Weighted Anderson clusters for the spin-(½, 3/2) Heisenberg sawtooth chain

Each cell n ∈ ℤ has spins aₙ and bₙ of lengths ½ and 3/2 (ħ = 1), and

H = Σₙ [aₙ·bₙ + bₙ·aₙ₊₁ − aₙ·aₙ₊₁].

Bound the ground-state energy per cell, e, by sharing each coupling among its copies in a finite cluster, equally and then optimally.

Gaps and percentage ranges come from the printed, rounded bounds, and the ranges are rounded outwards (lower ends down, upper ends up).

If the translates of K add up to H, then e is at least K's lowest level. All bounds are verified and rounded outwards. On the consecutive sites a₁, b₁, a₂, equal shares give

K = a₁·b₁ + b₁·a₂ − a₁·a₂.

The sectors of K begin at −2.75 for total spin ½ (1 multiplet), −1.25 for 3/2 (2) and 1.25 for 5/2 (1). So e ≥ −2.75.

On the consecutive sites a₁, b₁, a₂, b₂ (written a₁…b₂), equal shares give

K = (1/2) (a₁·b₁ + a₂·b₂) + b₁·a₂ − a₁·a₂.

For total spin 2, with a₁ + b₁ and a₁ + b₁ + a₂ of lengths (1, ½), (1, 3/2), (2, 3/2) or (2, 5/2), the matrix is [[−9/4, 1/2, 0, 0], [1/2, 0, √15/4, 0], [0, √15/4, −3/10, √21/10], [0, 0, √21/10, 11/20]]. The sectors of K begin at −1.25 for total spin 0 (2 multiplets), −2.032 for 1 (4), −2.381 for 2 (4), −1.25 for 3 (3) and 1.25 for 4 (1). The lowest is a root of 256λ⁴ + 512λ³ − 544λ² − 608λ + 321. So e ≥ −2.381.

The lowest multiplet has ⟨a₁·b₁⟩ = −1.22 and ⟨a₂·b₂⟩ = −0.73. To first order, moving part of a positive coupling to a copy with a higher mean raises the level. Optimizing and rounding gives

K = a₂·b₂ + b₁·a₂ − a₁·a₂.

For total spin 2, with a₁ + b₁ and a₁ + b₁ + a₂ of lengths (1, ½), (1, 3/2), (2, 3/2) or (2, 5/2), the matrix is [[−7/4, 1, 0, 0], [1, 1/2, √15/4, 0], [0, √15/4, −3/5, √21/5], [0, 0, √21/5, −3/20]]. The sectors of K begin at −1.25 for total spin 0, −1.75 for 1, −2.25 for 2, −1.887 for 3 and 1.25 for 4. So e ≥ −2.25.

Matrix-product states of bond dimension χ give e ≤ −2.159 (χ = 2), −2.1719 (χ = 4) and −2.1724 (χ = 8 to 48). For 8 of the 13 clusters tried, picked by their results, the table has the lower bound with equal shares, that level's total spin, and the bound with optimized shares. A gap is the distance to −2.1724 as a fraction of |e| ≈ 2.1724.

cluster | spins | states | equal shares | total spin | gap | optimized | gap | time
a₁b₁a₂ | 3 | 16 | −2.75 | ½ | 27% | −2.75 | 27% | 0.01 s
a₁…b₂ | 4 | 64 | −2.381 | 2 | 9.6% | −2.25 | 3.6% | 0.01 s
b₁…b₃ | 5 | 256 | −2.197 | 7/2 | 1.1% | −2.195 | 1.0% | 0.03 s
a₁…b₃ | 6 | 512 | −2.283 | 3 | 5.1% | −2.193 | 0.95% | 0.05 s
b₁…b₄ | 7 | 2048 | −2.187 | 9/2 | 0.67% | −2.186 | 0.63% | 0.1 s
a₁…b₄ | 8 | 4096 | −2.249 | 4 | 3.5% | −2.184 | 0.53% | 0.3 s
a₁…a₅ | 9 | 8192 | −2.292 | 7/2 | 5.5% | −2.18161 | 0.42% | 1 s
b₁…b₅ | 9 | 16384 | −2.183 | 11/2 | 0.49% | −2.1805 | 0.37% | 6 s

So −2.1805 ≤ e ≤ −2.1724. The lower bound comes from the row b₁…b₅, whose shares are listed below. On b₁…b₄ optimizing gains 0.001. With the rest kept equal, reweighting aₙ·bₙ and bₙ·aₙ₊₁ alone recovers over 99.9% of the unrounded gain; aₙ·aₙ₊₁ alone, under 0.1%.

On b₁…b₅, the rounded shares below, listed from left to right, prove e ≥ −2.1805. At the optimum, some state of the lowest level gives all copies of a term one mean. The means are uncertified.

term | copies' means at equal shares | new shares | common mean at the optimum | trial state
aₙ·bₙ | −1.00, −0.98, −0.98, −0.98 | 0.15, 0.34, 0.35, 0.16 | −0.983 | −0.980
bₙ·aₙ₊₁ | −0.98, −0.98, −0.98, −1.00 | 0.16, 0.35, 0.34, 0.15 | −0.983 | −0.980
aₙ·aₙ₊₁ | 0.22, 0.21, 0.22 | −0.27, −0.46, −0.27 | 0.215 | 0.212

The classical energy is −1.75, so fluctuations deepen it by 24.1 to 24.6%. Linear spin-wave theory gives −2.1535, above [−2.1805, −2.1724].

With coupling J on aₙ·aₙ₊₁, the cluster a₁…b₂ has these rounded best shares. The upper bounds use χ ≤ 16.

J | equal-share bound | shares of aₙ·bₙ | e ≥ | e ≤
−0.25 | −2.197 | 0, 1 | −2.0625 | −2.017
−0.5 | −2.258 | 0, 1 | −2.125 | −2.067
−1.5 | −2.505 | 0, 1 | −2.375 | −2.279
−2 | −2.629 | 0, 1 | −2.5 | −2.389